Magnetization steps of spins 3/2 on a ring of 8 with one edge capped

All 9 sites have spin s = 3/2. H = Σ J Sᵢ·Sⱼ over 10 bonds:
J = 1 on 1–2, 1–8, 1–9, 2–3, 2–9, 3–4, 4–5, 5–6, 6–7, 7–8
Bound the lowest energy E(S) of each total spin. With M the total Sᶻ, which M are provably the ground state's in H − hM?

Bounds on E(S) are rounded outwards (lower ones down, upper ones up), and the largest ε is rounded up. Gaps, steps and percentages come from the printed numbers.

The polarized state has E(27/2) = 10×2.25 = 22.5. A magnon Σ uᵢS⁻ᵢ lowers this by ε if εuᵢ = Σⱼ J sⱼ(uᵢ − uⱼ). Here Σⱼ J sⱼ is 4.5 on {1,2} and 3 on {3…9}, which leads to ε(ε − 9/2)(ε³ − 9ε² + (81/4)ε − 81/8)(ε⁴ − (33/2)ε³ + (369/4)ε² − (783/4)ε + 1863/16) = 0. The largest ε is the top root of ε⁴ − (33/2)ε³ + (369/4)ε² − (783/4)ε + 1863/16, just under 6.7628. With each spin split into 2s spins 1/2, magnons are bosons whose hard cores and SᶻSᶻ repulsion (J > 0) only raise the energy, so E(27/2 − k) ≥ 22.5 − 6.7628k, and ε is the saturation field.

For S = 5/2, split H − 0.25M into solvable pieces, whose minima add up to a lower bound. S(A) sums the spins on the sites A, and a ⊗ b → c gives the sizes of two spins and of their sum. M′ is a piece's own M:
  0.25 S₁·S₈ − 0.25M′ is least at 3/2 ⊗ 3/2 → 0: 0.25×(−3.75) − 0.25×0 = −0.9375; likewise S₂·S₃
  0.25 S₄·S₅ − 0.25M′ is least at 3/2 ⊗ 3/2 → 0: 0.25×(−3.75) − 0.25×0 = −0.9375; likewise S₆·S₇
  0.75 S₃·S(2,4) is least at 3/2 ⊗ 3 → 3/2: 0.75×(−6) = −4.5; likewise S₈·S(1,7)
  0.25 S₄·S(3,5) is least at 3/2 ⊗ 3 → 3/2: 0.25×(−6) = −1.5; likewise S₇·S(6,8)
  0.5 S₅·S(4,6) is least at 3/2 ⊗ 3 → 3/2: 0.5×(−6) = −3; likewise S₆·S(5,7)
  0.5 S(1,2,9)² is least at spin 1/2: 0.5×0.75 = 0.375
Bonds in several pieces get their full J: 0.75 + 0.25 = 1 on 1–8, 3–4; 0.5 + 2×0.25 = 1 on 4–5; 2×0.5 = 1 on 5–6 (and bonds equivalent by symmetry). The pieces' fields total 0.25 on 1…8; 0 on 9. The field missing on single spins costs at most 0.25×(3/2) = 0.375. Subtract the squares' s(s+1) terms, 5.625. The sum is −2×0.9375 − 2×0.9375 − 2×4.5 − 2×1.5 − 2×3 + 0.375 − 0.375 − 5.625 = −27.375, so at M = S, E(S) ≥ −27.375 + 0.25S.

A moment bound minimizes ⟨H⟩ requiring only ⟨O†O⟩ ≥ 0 for spin polynomials O of a given degree (at degree 3, scalars and vectors on connected sites), and that S² acts as S(S+1) in the moments used. From degree 2 it also uses two facts about a sector's lowest state: ⟨[H, Sᵢ·Sⱼ×Sₖ]⟩ = 0, and ⟨[O, [H, O]]⟩ ≥ 0 for O = Σ c Sᵢ·Sⱼ. At S = 5/2 the sizes are 20 (<0.1 s), 366 (0.2 s) and 934 (0.5 s) moments. Certified bounds on E(S), with the pieces retuned for each S:
S | multiplets | magnons ≥ | pieces ≥ | degree 1 ≥ | degree 2 ≥ | degree 3 ≥ | trial ≤
25/2 | 8 | 15.737 | 15.000 | 5.131 | 15.610 | 15.737 | 15.738
23/2 | 36 | 8.974 | 8.500 | −0.709 | 9.379 | 9.633 | 9.680
21/2 | 120 | 2.211 | 2.500 | −6.043 | 3.686 | 3.974 | 4.060
19/2 | 321 | −4.552 | −3.500 | −10.873 | −1.490 | −1.183 | −1.073
17/2 | 720 | −11.314 | −8.500 | −15.200 | −6.155 | −5.843 | −5.716
15/2 | 1392 | −18.077 | −13.000 | −19.026 | −10.308 | −10.002 | −9.866
13/2 | 2352 | −24.840 | −17.000 | −22.350 | −13.947 | −13.656 | −13.515
11/2 | 3501 | −31.603 | −21.000 | −25.173 | −17.070 | −16.798 | −16.654
9/2 | 4600 | −38.366 | −24.000 | −27.494 | −19.673 | −19.422 | −19.275
7/2 | 5300 | −45.128 | −26.500 | −29.308 | −21.751 | −21.520 | −21.373
5/2 | 5256 | −51.891 | −26.750 | −30.611 | −23.295 | −23.084 | −22.939
3/2 | 4269 | −58.654 | −27.000 | −31.392 | −24.288 | −24.095 | −23.967
1/2 | 2400 | −65.417 | −27.000 | −31.623 | −24.648 | −24.512 | −24.431

Relative to the spectrum's width, about 22.5 + 24.431 = 46.931, the worst gaps to the trial energies are 87% for magnons (at S = 1/2), 11% for pieces (at S = 7/2), 23% for degree 1 (at S = 25/2), 0.94% for degree 2 (at S = 15/2) and 0.31% for degree 3 (at S = 7/2).

M = S is lowest wherever its trial energy − hS is below the lower bound − hS′ of every other spin S′. That proves these steps below saturation:
  M = 1/2 between h = 0 and −24.095 + 24.431 = 0.336
  M = 3/2 between h = −23.967 + 24.512 = 0.545 and −23.084 + 23.967 = 0.883
  M = 5/2 between h = −22.939 + 24.095 = 1.156 and −21.52 + 22.939 = 1.419
  M = 7/2 between h = −21.373 + 23.084 = 1.711 and −19.422 + 21.373 = 1.951
  M = 9/2 between h = −19.275 + 21.52 = 2.245 and −16.798 + 19.275 = 2.477
  M = 11/2 between h = −16.654 + 19.422 = 2.768 and −13.656 + 16.654 = 2.998
  M = 13/2 between h = −13.515 + 16.798 = 3.283 and −10.002 + 13.515 = 3.513
  M = 15/2 between h = −9.866 + 13.656 = 3.79 and −5.843 + 9.866 = 4.023
  M = 17/2 between h = −5.716 + 10.002 = 4.286 and −1.183 + 5.716 = 4.533
  M = 19/2 between h = −1.073 + 5.843 = 4.77 and 3.974 + 1.073 = 5.047
  M = 21/2 between h = 4.06 + 1.183 = 5.243 and 9.633 − 4.06 = 5.573
  M = 23/2 between h = 9.68 − 3.974 = 5.706 and 15.737 − 9.68 = 6.057
  M = 25/2 between h = 15.738 − 9.633 = 6.105 and 22.5 − 15.738 = 6.762
The widest of these, at 25/27 of the full M, spans 9.7% of the saturation field.